Certifying the spin gap of a C₁₂H₁₂ non-Kekulé diradical with one octagon in the Pariser–Parr–Pople model

The molecule is C₁₂H₁₂, with the SMILES [CH2]C1=CC=CC([CH2])=CC(C=C)=C1. Its 12 carbons, numbered in that order, have one π orbital each, and the 12 bonds are 1–2–…–7, 8–9–10–11, 2–12, 6–8 and 9–12. The Hamiltonian is H = −t Σ hᵢⱼ + U Σ nᵢ↑nᵢ↓ + Σ Vᵢⱼ(nᵢ − 1)(nⱼ − 1), where hᵢⱼ = Σσ (c†ᵢσ cⱼσ + h.c.) hops along a bond. Here t = 2.4 eV and U = 8 eV. The geometry is idealized as flat, with bonds of 1.4 Å, regular rings, radial bonds from the rings and 120° angles in the chains; 12–9–10–11 is trans. The last sum has each pair of atoms once. At r Å apart, Vᵢⱼ is the screened form U/(2√(1 + 0.6117r²)) rounded to 0.01 eV, which at the shortest distances gives 2.70 eV at 1.40 Å, 1.93 eV at 2.328 Å and 1.87 eV at 2.42 Å.

For 12 π electrons in this finite lattice model, E(S) is the lowest energy with total spin S. Which spin lies lowest, and by how much?

Bounds are rounded outwards (lower ones down, upper ones up). Gaps and ratios come from the rounded numbers.

The Hückel levels are ±5.314, ±4.157, ±4.020, ±2.400, ±1.294 and 0 (twice) eV, so 12 free electrons leave an open shell, with two in the two orbitals at 0 eV. That level is spanned by |1⟩ − |3⟩ + |5⟩ − |7⟩ and |3⟩ − |5⟩ + |8⟩ − |12⟩. Atoms 1, 3, 5, 7, 8, 10 and 12 form one sublattice, against five in the other, so Ovchinnikov's rule suggests S = 1. The table has the first four of the seven possible spins.

S | multiplets | free electrons | E(S) ≤ (Lanczos vector)
0 | 226,512 | −34.37 | −21.164
1 | 382,239 | −34.37 | −21.797
2 | 196,625 | −31.78 | −20.106
3 | 44,044 | −26.98 | −17.097

The trial states suggest Δ = E(0) − E(1) ≈ 0.633 eV, but a positive lower bound on Δ needs a lower bound on E(0) above −21.797 eV. We minimize ⟨H⟩ over moments for which ⟨A†B⟩ is a positive semidefinite matrix, and verify the dual solution in interval arithmetic. The sector enters as ⟨A†Z⟩ = 0 for Z = Σnᵢ − 12 and the total Sᶻ − S and S⁺, which annihilate a multiplet's top state. Moments are averaged over particle–hole conjugation. Rung 0 draws A and B from 1, cᵢσ, nᵢ, nᵢ↑nᵢ↓, cᵢ↑cᵢ↓ and the spins Sᵢ, and each later rung adds a family, all together with adjoints, spin-rotated images and i ↔ j.

rung | added | moments | seconds | E(0) ≥ | E(1) ≥ | Δ ≥ | Δ ≤
0 | – | 311 and 552 | 0.3 | −34.372 | −34.372 | −12.575 | 13.208
1 | nᵢ↓cᵢ↑ on the 12 atoms | 408 and 750 | 0.6 | −24.887 | −24.348 | −3.090 | 3.184
2 | c†ᵢσ cⱼσ′ and cᵢσ cⱼσ′ on the 12 bonds | 879 and 1869 | 5.4 | −23.873 | −23.257 | −2.076 | 2.093
3 | Sᶻᵢcⱼ↑ + S⁻ᵢcⱼ↓ on the 12 bonds | 1221 and 2553 | 12 | −22.677 | −22.536 | −0.880 | 1.372
4 | nᵢcⱼ↑ on the 12 bonds | 1767 and 3660 | 33 | −22.560 | −22.422 | −0.763 | 1.258

No rung proves Δ > 0: the last leaves 1.396 eV between the bounds on E(0), which is 2.2 times the expected gap. The differences of each rung's two lower bounds, −0.539, −0.616, −0.141 and −0.138 eV from rung 1 on, are only estimates, and rungs 1, 2, 3 and 4 have the sign opposite to the trial states'.

Fixing Sᶻ = 0 alone could never prove this order, since the triplet has such a component too. At rung 2 the bound with no condition on the spin is −23.906 eV, against −23.873 eV for S = 0.

Some uncertified moments at rung 4, beside the trial states', are:

moment | S = 0, optimum | S = 0, trial | S = 1, optimum | S = 1, trial
⟨Sᶻ₁⟩ | 0.000 | 0.000 | 0.231 | 0.248
⟨Sᶻ₂⟩ | 0.000 | 0.000 | −0.051 | −0.087
⟨Sᶻ₃⟩ | 0.000 | 0.000 | 0.177 | 0.219
⟨Sᶻ₄⟩ | 0.000 | 0.000 | −0.049 | −0.098
⟨Sᶻ₅⟩ | 0.000 | 0.000 | 0.177 | 0.219
⟨Sᶻ₆⟩ | 0.000 | 0.000 | −0.050 | −0.086
⟨Sᶻ₇⟩ | 0.000 | 0.000 | 0.230 | 0.247
⟨Sᶻ₈⟩ | 0.000 | 0.000 | 0.182 | 0.220
⟨h₁₂⟩ | 1.222 | 1.484 | 1.206 | 1.284
⟨h₂₃⟩ | 0.921 | 0.703 | 0.919 | 0.867
⟨h₂,₁₂⟩ | 0.945 | 0.766 | 0.952 | 0.894
⟨h₃₄⟩ | 1.201 | 1.208 | 1.195 | 1.196
⟨h₄₅⟩ | 1.201 | 1.197 | 1.195 | 1.196
⟨h₅₆⟩ | 0.921 | 0.712 | 0.919 | 0.867
⟨h₆₇⟩ | 1.223 | 1.484 | 1.207 | 1.286
⟨h₆₈⟩ | 0.943 | 0.758 | 0.951 | 0.892
electrons per orbital at −2.400 | 1.880 | 1.869 | 1.873 | 1.866
electrons per orbital at −1.294 | 1.773 | 1.798 | 1.720 | 1.757
electrons per orbital at 0.000 | 1.000 | 1.000 | 1.000 | 1.000
electrons per orbital at 1.294 | 0.227 | 0.202 | 0.280 | 0.243

For the plain Hubbard model on the same graph, in units of t, the first rungs give these lower bounds on Δ.

model | E(1) ≤ | E(0) ≤ | difference | rung 1 | rung 2 | rung 3
Hubbard, U = 1t | −11.724 | −11.579 | 0.145 | −0.371 | −0.371 | −0.141
Hubbard, U = 2t | −9.600 | −9.360 | 0.240 | −0.749 | −0.741 | −0.263
Hubbard, U = 4t | −6.630 | −6.355 | 0.275 | −1.232 | −1.148 | −0.397